A lower bound from overlapping impurity models for a sawtooth ring of 6 triangles in the attractive Hubbard model

The 12 sites have one orbital each, and the 18 bonds are 1–2–3–4–5–6, 1–6, 1–7, 1–8, 2–7, 2–9, 3–9, 3–10, 4–10, 4–11, 5–11, 5–12, 6–8 and 6–12. The Hamiltonian is H = −t Σ hᵢⱼ + U Σ nᵢ↑nᵢ↓, where hᵢⱼ = Σσ (c†ᵢσ cⱼσ + h.c.) hops along a bond. Here t = −1 and U = −2, so energies are in units of |t|.

We bound E₀, the lowest energy of this finite lattice model with 11 electrons, by writing H as small impurity models plus free electrons.

Bounds are rounded outwards (lower ones down, upper ones up). Gaps and their percentages come from the printed numbers.

The one-electron levels are −2, −1.618 (twice), −1.303 (twice), −1.236, 0, 0.618 (twice), 2.303 (twice) and 3.236, so 11 free electrons leave an open shell, with one in the orbital at −1.236. The best determinant found gives −22.273 and a Lanczos vector of spin 1/2 over 731,808 determinants gives E₀ ≤ −22.798. The difference, 0.525, serves as the correlation energy.

Let P be the spin-summed density matrix of free electrons at a temperature τ. For τ = 1, the best of seven tried for single sites, the chemical potential is −0.44 and the occupations, each rounded from its full value, are 1.65, 1.53 (×2), 1.41 (×2), 1.38, 0.78, 0.51 (×2), 0.12 (×2) and 0.05. In P, site i is tied to just one other orbital, its bath fᵢ ∝ Σ Pᵢⱼcⱼ over j ≠ i. Since −2n↑n↓ = −(n − 1)² − (n − 1), we take from H, for each site, the two-orbital piece −(nᵢ − 1)² − vΣσ(c†ᵢσfᵢσ + h.c.) + a(nᵢ − 1) + b(Σσ f†ᵢσfᵢσ − 1), with fᵢ normalized. What remains has no interaction, and the lowest energies of all the parts add up to a lower bound, although the fᵢ overlap. A piece's lowest energy is taken over all electron numbers. Below, fᵢ is row i of 100P, rounded and without its smallest entries, for the first of the equivalent sites; v, a and b are tuned; and the slack is the piece's mean in the symmetry-averaged trial state less its bound.

sites | fᵢ ∝ | v | a | b | energy ≥ | slack
1, 2, 3, 4, 5, 6 | −35c₇ − 35c₈ − 32c₂ − 32c₆ + 5c₉ + 5c₁₂ + 4c₃ + 4c₅ + 2c₄ | 0.69 | 0.39 | 0.59 | −1.9949 | 0.098
7, 8, 9, 10, 11, 12 | −35c₁ − 35c₂ + 6c₈ + 6c₉ + 5c₃ + 5c₆ | 0.64 | 0.54 | 0.35 | −1.9017 | 0.083

The 12 pieces add up to at least −23.3796. H's one-body matrix less theirs has eigenvalues e = −1.5939, −1.2169 (twice), −0.9610 (twice), −0.9100 (twice), −0.8995, −0.8625, −0.7559 (twice) and −0.1764, and the remainder is Σ e(n − 1) over those orbitals, plus (U/2)(11 − 12) = 1. With 11 electrons Σ e(n − 1) is at least −1.590, so E₀ ≥ 1 − 1.59 − 23.3796 = −23.9696. The 12 pieces' slacks add up to 1.086, which is 93% of the 1.1716 between this and the upper bound.

With P unrounded, τ sets how far the baths reach. A piece can also be a bond with its baths (orthogonalized to it and each other), any one-body terms and tuned shares of U. Each bound is found and verified in about 0.08 s for sites and 0.2 s for bonds, and gaps are shares of the correlation energy.

τ | neighbours' share of Σ Pᵢⱼ², i ≠ j | E₀ ≥ from 12 sites | gap | E₀ ≥ from 18 bonds | gap
0.1 | 81% | −24.038 | 236% | −23.587 | 150%
0.2 | 81% | −23.987 | 226% | −23.530 | 139%
0.3 | 83% | −23.955 | 220% | −23.522 | 138%
0.5 | 89% | −23.941 | 218% | −23.526 | 139%
0.7 | 93% | −23.920 | 214% | −23.529 | 139%
1 | 97% | −23.909 | 212% | −23.563 | 146%
2 | 99.5% | −23.990 | 227% | −23.659 | 164%

At τ = 0.3, the 30 connected triples with their baths (up to six orbitals, 12 s) give E₀ ≥ −23.294, a gap of 94%. Without baths, the bounds and gaps are −27.920 (976%) for sites, −27.039 (808%) for bonds, −24.834 (388%) for triples and −24.238 (274%) for connected sets of four. At best, −23.294 ≤ E₀ ≤ −22.798. At other U, the best of those temperatures give:

U | best determinant | E₀ ≤ | τ | E₀ ≥ from sites | gap | τ | E₀ ≥ from bonds | gap
−0.5 | −18.2258 | −18.2624 | 0.3 | −18.4977 | 643% | 0.3 | −18.4155 | 418%
−1 | −19.548 | −19.691 | 0.3 | −20.189 | 348% | 0.3 | −20.008 | 222%
−4 | −28.455 | −29.937 | 2 | −32.188 | 152% | 1 | −31.496 | 105%
−8 | −45.121 | −46.868 | 2 | −50.892 | 230% | 2 | −49.925 | 175%